Gap of an XYZ ferromagnet at its factorizing field on the star lattice 3.12.12

Spins ½ sit on the star lattice 3.12.12 (each site has 2 triangle bonds and 1 linking bond). H sums a term h over the bonds: P + (1/2)Q on triangle bonds and 2P + Q on linking bonds, where P projects on 3|↑↑⟩ − 5|↓↓⟩ and Q on the singlet. Bound the least nonzero level Δ in the limit of large tori.

All bounds are rounded outwards (lower ones down, upper ones up). The percentage width comes from the printed bounds.

In Pauli matrices, h = 3/8 − (47/136)XX′ + (13/136)YY′ + (1/8)ZZ′ − (2/17)(Z + Z′) on triangle bonds and h = 3/4 − (47/68)XX′ + (13/68)YY′ + (1/4)ZZ′ − (4/17)(Z + Z′) on linking bonds. The two uniform products of |↑⟩ ± (√15/5)|↓⟩ have zero energy, and overlap by 1/4 per site.

Upper bounds. Call one ground state's spin 0 and the orthogonal spin 1. Then h on triangle bonds gives 01 the energy 47/68 and 11 the energy 2/17, with amplitude 13/68 for 01 ↔ 10 and −√15/17 for 01 ↔ 11; h on linking bonds gives 01 the energy 47/34 and 11 the energy 4/17, with amplitude 13/34 for 01 ↔ 10 and −2√15/17 for 01 ↔ 11. Waves of a few flips become orthogonal to both ground states on large tori. One flip spread evenly over all sites costs 2 × 15/17 + 1 × 30/17 = 60/17. The normalized uniform waves of one flip, two on triangle bonds and two on linking bonds have the matrix [[60/17,−2√15/17,−2√30/17], [−2√15/17,79/17,0], [−2√30/17,0,3]], whose lowest level gives Δ ≤ 2.54. The best one-flip Bloch wave found gives Δ ≤ 2.20. Bloch waves of all configurations within 1 move of one flip (15 per cell, 0.04 s) give 2.17, and 98.6% of the best one's weight is on single flips. Allowing up to 5 moves gains nothing in the first 3 digits.

Lower bounds come from H² ≥ γH. In H², products of disjoint bonds are ≥ 0, and adjacent ones obey {h,h′} ≥ −c(h + h′), with c set by the worse parity sector of three spins:
linking then triangle, on ↓↑↑, ↑↓↑, ↑↑↓, ↓↓↓: h + h′ = [[52,−34,0,−30], [−34,51,−17,0], [0,−17,53,−60], [−30,0,−60,150]]/68, {h,h′} = [[612,−595,1189,−2010], [−595,578,−595,1020], [1189,−595,612,−2010], [−2010,1020,−2010,5000]]/2312, c = 0.3459 ≤ 0.346
triangle then triangle, on ↓↑↑, ↑↓↑, ↑↑↓, ↓↓↓: h + h′ = [[35,−17,0,−30], [−17,34,−17,0], [0,−17,35,−30], [−30,0,−30,100]]/68, {h,h′} = [[612,−595,1189,−2010], [−595,578,−595,1020], [1189,−595,612,−2010], [−2010,1020,−2010,5000]]/4624, c = 0.2424 ≤ 0.243
Also (1/2)h ≤ h² ≤ h on triangle bonds and h ≤ h² ≤ 2h on linking bonds. So the weakest bonds, the triangle ones, are left with γ = 1/2 − 2 × 0.243 − 2 × 0.346 ≈ −0.68, which proves nothing.

Knabe's argument squares the star of bonds at each site, which counts each adjacent pair once and each h² twice. The star of 3 has gap ≥ 0.603. Then the weakest bonds, the linking ones, are left with γ = 0.603 + 0.603 − 2 ≈ −0.79, which proves nothing.
The triangles of bonds have gap 69/68. Square each instead, correct the count of h², and pay c for the adjacent pairs left over. Then the weakest bonds, the linking ones, are left with γ = 1 − 4 × 0.346 ≈ −0.38, which proves nothing.

A semidefinite program instead splits H² − γH, sharing out its nearby products and each P and Q among clusters so that every cluster's operator is ≥ 0:
clusters added | shapes so far | unknown weights | Δ ≥ | seconds
three connected sites | 2 | 6 | 0.369 | 0.02
a site with its neighbours and all their mutual bonds | 3 | 16 | 0.745 | 0.04
all connected sets of 4 | 5 | 28 | 0.749 | 0.06
all connected sets of 5 | 8 | 69 | 0.838 | 0.1
Without the products of disjoint bonds, the last row would give 0.738.

So 0.838 ≤ Δ ≤ 2.17, a width of 61% of the upper bound.